A one-dimensional mixture of two Bose gases and one Fermi gas with contact repulsion

Spinless particles fill an infinite line, with ħ = 1, total density 1 and pair potentials λc δ(x − x′). We bound the ground-state energy per particle, E, at λ = 0.02, 0.1, 1 and 2.

Species | Density | Mass | c with A | c with B | c with C
A (boson) | 0.7 | 1 | 8 | 6 | 0
B (boson) | 0.1 | 5 | 6 | 8 | 5
C (fermion) | 0.2 | 2 | 0 | 5 | –

Bounds on E and e(γ) are rounded outwards (lower ones down, upper ones up). Gaps come from the printed numbers.

A Lieb–Liniger gas of density n, inverse mass μ and coupling g has the energy density μn³e(γ)/2, with γ = g/(μn). Here e rises from γ at weak coupling to π²/3, and is enclosed from its integral equation, at the unrounded γ. The lowest state of any symmetry is bosonic, so this is a lower bound for any set of species that share μ and g. Split H into such pieces, where the μ's of those that hold a species add to at most its 1/mass, and the g's of those that hold a pair to at most its λc. The pieces' energies add to a lower bound. Like fermions never meet, so their coupling counts as ∞.

λ | Piece | n | μ | g | γ | e(γ) ≥ | Energy
0.02 | AB | 0.8 | 0.183 | 0.08 | 0.546 | 0.3941 | 0.01846
0.02 | BC | 0.3 | 0.0168 | 0.0799 | 15.9 | 2.603 | 0.00059
0.02 | A | 0.7 | 0.817 | 0.08 | 0.140 | 0.1189 | 0.01666
0.02 | B | 0.1 | 0.0002 | 0.0001 | 5.00 | 1.768 | 2×10⁻⁷
0.02 | C | 0.2 | 0.4832 | ∞ | ∞ | 3.289 | 0.00636
So E ≥ 0.0420. Unused coupling: AB 0.04, BC 0.0201.
0.1 | AB | 0.8 | 0.2 | 0.27 | 1.69 | 0.9363 | 0.04794
0.1 | A | 0.7 | 0.8 | 0.53 | 0.946 | 0.6126 | 0.08405
0.1 | C | 0.2 | 0.5 | ∞ | ∞ | 3.289 | 0.00658
So E ≥ 0.1385. Unused coupling: AB 0.33, BB 0.53, BC 0.5.
1 | AB | 0.8 | 0.2 | 2.1 | 13.1 | 2.491 | 0.1275
1 | A | 0.7 | 0.8 | 5.9 | 10.5 | 2.347 | 0.3220
1 | C | 0.2 | 0.5 | ∞ | ∞ | 3.289 | 0.0066
So E ≥ 0.456. Unused coupling: AB 3.9, BB 5.9, BC 5.
2 | AB | 0.8 | 0.2 | 4.1 | 25.6 | 2.833 | 0.1450
2 | A | 0.7 | 0.8 | 11.9 | 21.3 | 2.752 | 0.3776
2 | C | 0.2 | 0.5 | ∞ | ∞ | 3.289 | 0.0066
So E ≥ 0.529. Unused coupling: AB 7.9, BB 11.9, BC 10.

From above, a group of species shares one Lieb–Liniger wavefunction, with μ averaged over its particles and g over its pairs. Groups that overlap are independent, and add the mean field λc n n′ for each two of their species. Separate domains divide the line; n is then the density inside one, and its energy is weighted by its share.

λ | Group | Domain (share) | n | μ | g | γ | e(γ) ≤ | Energy
0.02 | AB | 1 (1) | 0.8 | 0.9 | 0.15125 | 0.210 | 0.1721 | 0.03965
0.02 | C | 1 (1) | 0.2 | 0.5 | ∞ | ∞ | 3.290 | 0.00658
Mean field adds 0.00200, so E ≤ 0.0483.
0.1 | A | 1 (0.9) | 7/9 | 1 | 0.8 | 1.03 | 0.6531 | 0.13828
0.1 | C | 1 (0.9) | 2/9 | 0.5 | ∞ | ∞ | 3.290 | 0.00812
0.1 | B | 2 (0.1) | 1 | 0.2 | 0.8 | 4.00 | 1.585 | 0.01585
So E ≤ 0.1623.
1 | A | 1 (0.92) | 35/46 | 1 | 8 | 10.5 | 2.346 | 0.4754
1 | C | 1 (0.92) | 5/23 | 0.5 | ∞ | ∞ | 3.290 | 0.0078
1 | B | 2 (0.08) | 1.25 | 0.2 | 8 | 32.0 | 2.916 | 0.0456
So E ≤ 0.529.
2 | A | 1 (0.92) | 35/46 | 1 | 16 | 21.0 | 2.748 | 0.5568
2 | C | 1 (0.92) | 5/23 | 0.5 | ∞ | ∞ | 3.290 | 0.0078
2 | B | 2 (0.08) | 1.25 | 0.2 | 16 | 64.0 | 3.094 | 0.0483
So E ≤ 0.613.

Method | λ = 0.02 | λ = 0.1 | λ = 1 | λ = 2
E ≥, pieces of one species (0.07 s per λ) | 0.0386 | 0.1281 | 0.418 | 0.484
E ≥, pieces of up to two species (0.05 s) | 0.0420 | 0.1385 | 0.456 | 0.529
E ≥, pieces of up to three species (0.07 s) | 0.0420 | 0.1385 | 0.456 | 0.529
E ≤, all independent | 0.0491 | 0.1802 | 0.939 | 1.525
E ≤, one group | 1.3489 | 1.3489 | 1.349 | 1.349
E ≤, all apart | 0.1115 | 0.3122 | 0.925 | 1.072
E ≤, best grouping | 0.0483 | 0.1623 | 0.529 | 0.613
best gap/upper bound | 13% | 15% | 14% | 14%